Moment hierarchy for the spin-1/2 XXZ model on the stacked J₁–J₂ honeycomb lattice, J = (1, 1, 1), Δ = 3

Spins 1/2 with Pauli matrices X, Y, Z sit on the infinite stacked J₁–J₂ honeycomb lattice (identical layers directly above each other). Its 3D cell has two sites (A1, A2), and A2(−1,0,0) is A2 shifted by (−1,0,0) cells. Each cell's eleven bonds form three symmetry classes:
class 1, J₁ = 1: A1–A2, A1–A2(−1,0,0), A1–A2(0,−1,0) (in a layer, making sheets)
class 2, J₂ = 1: A1–A1(1,0,0), A1–A1(0,1,0), A1–A1(1,−1,0), A2–A2(1,0,0), A2–A2(0,1,0), A2–A2(1,−1,0) (in a layer, making sheets)
class 3, J₃ = 1: A1–A1(0,0,1), A2–A2(0,0,1) (between layers, making chains)
H = Σ J (XᵢXⱼ + YᵢYⱼ + Δ ZᵢZⱼ) counts each bond once, with Δ = 3. Bound the ground-state energy per site, e.

Bounds and proved ranges are rounded outwards (lower ends down, upper ends up). Gaps and percentages come from the printed numbers.

Let t₁, t₂, t₃ be the means of ⟨XX + YY⟩ over each class and z₁, z₂, z₃ those of ⟨ZZ⟩ over each class. Then e = 1.5 t₁ + 3t₂ + t₃ + 4.5 z₁ + 9z₂ + 3z₃. Averaged over spin rotations about z, a bond has ⟨XX⟩ = ⟨YY⟩ = t/2. One bond splits into blocks with ZZ = −1 and 1, with levels −5, −1, 3. Term by term, e ≥ −(11/2) × 5 = −27.5000.

Any state bounds e from above. These repeat a unit along the given cell vectors, perhaps with commuting or disjoint gates on top, so that interval arithmetic can evaluate them on the infinite lattice.
optimized unit | repeated by | e ≤
four unentangled spins | (1,0,0) (0,1,1) (0,1,−1) | −7.5 + 10⁻⁶
four spins with 22 commuting gates exp(−iθSᶻSᶻ), one a bond, in local axes | (1,0,0) (0,1,1) (0,1,−1) | −7.7957
one 16-site cluster | (2,−2,0) (1,1,0) (0,0,2) | −7.6563
one 16-site cluster joined by four 4-site gates | (2,−2,0) (1,1,0) (0,0,2) | −7.7295

The matrix ⟨P†Q⟩ over any list of operators is positive semidefinite in every state. A ground state averaged over symmetries keeps its energy, so entries can be equated under translations and 24 point operations, and many vanish or coincide by spin symmetries and time reversal. Optimizing over the remaining entries, or moments, is a semidefinite program, whose dual certificate is verified in interval arithmetic. The list is centred on A1, with 1 included, and reach is the sum of an operator's sites' distances from the centre, in bonds. For example, with A1, A2, A1(1,0,0), A1(0,0,1) as sites 0 to 3, the matrix's real part includes
P \ Q | X₀ | X₁ | X₂ | iZ₀Y₂ | iZ₀Y₃
X₀ | 1 | (1/2)t₁ | (1/2)t₂ | (1/2)t₂ | (1/2)t₃
X₁ | (1/2)t₁ | 1 | (1/2)t₁ | 0 | 0
X₂ | (1/2)t₂ | (1/2)t₁ | 1 | −z₂ | 0
iZ₀Y₂ | (1/2)t₂ | 0 | −z₂ | 1 | ⟨Y₂Y₃⟩
iZ₀Y₃ | (1/2)t₃ | 0 | 0 | ⟨Y₂Y₃⟩ | 1

rung | operators added (how many) | moments | e ≥ | relative gap to −7.7957 | seconds
1 | X, Y, Z to reach 1 (36); H's own bond strings to reach 1 (33) | 20 | −8.8584 | 14% | <0.1
2 | X, Y, Z to reach 3 (444); H's own bond strings to reach 2 (78) | 349 | −8.6999 | 12% | 0.8
3 | other Pauli strings on bonds to reach 2 (156) | 476 | −8.0026 | 2.7% | 1
4 | H's own bond strings to reach 4 (516); other Pauli strings on bonds to reach 4 (1032) | 3848 | −7.9703 | 2.2% | 63

Starting from rung 3's −8.0026, each group of operators is either dropped or extended by one shell, and the extensions' gains were used to choose rung 4:
operators | e ≥ if dropped | next reach (how many) | moments | e ≥ if extended
X, Y, Z | −8.6998 | not run | – | –
H's own bond strings | −8.2496 | 3 (318) | 1314 | −8.0026
other Pauli strings on bonds | −8.6999 | 3 (636) | 1462 | −7.9709
products of spins two steps apart | absent | 2 (729) | 2806 | −7.9733
Of the extensions that were run, that of other Pauli strings on bonds gains most, 0.0317 or 15% of that rung's gap.

Rung 4 raises the −27.5000 found by hand to −7.9703, with a separate certificate that isn't printed. So −7.9703 ≤ e ≤ −7.7957, which is 0.2957 to 0.4703 below the unentangled state's −7.5. Minimizing and maximizing a mean under rung 3 and e ≤ −7.7957 bounds it too.
symmetry-averaged mean | rung 4, uncertified | best trial state | proved range
t₁ | −0.136 | −0.084 | −0.323 to 0.055
t₂ | −0.137 | −0.089 | −0.293 to −0.001
t₃ | −0.302 | −0.159 | not run
z₁ | −0.286 | −0.322 | not run
z₂ | −0.333 | −0.322 | not run
z₃ | −0.922 | −0.964 | −0.990 to −0.760
XX on A1–A2(0,0,1) (2 steps) | 0.018 | not run | −0.090 to 0.121
XX on A1–A2(1,−1,0) (2 steps) | 0.039 | not run | −0.149 to 0.235
XX on A1–A2(1,−1,1) (3 steps) | −0.013 | not run | −0.197 to 0.154
XX on A1–A2(0,0,2) (3 steps) | −0.006 | not run | not run

At other values of Δ, rung 3 and a state with commuting gates, its repeating unit and angles chosen afresh for each row, give these bounds, beside some of the rung's uncertified means:
Δ | e ≥ | e ≤ | relative gap | z₁ | z₂ | z₃ | XX on A1–A2(0,0,1)
0 | −3.0956 | −2.7385 | 13% | −0.04 | −0.07 | −0.16 | 0.11
1 | −3.8633 | −3.1878 | 21% | −0.13 | −0.21 | −0.46 | 0.09
2 | −5.7454 | −5.4158 | 6.1% | −0.22 | −0.33 | −0.82 | 0.04
4 | −10.3791 | −10.2289 | 1.5% | −0.30 | −0.33 | −0.95 | 0.01
5 | −12.8050 | −12.6866 | 0.93% | −0.31 | −0.33 | −0.97 | 0.01
7 | −17.7198 | −17.6361 | 0.47% | −0.32 | −0.33 | −0.98 | 0.01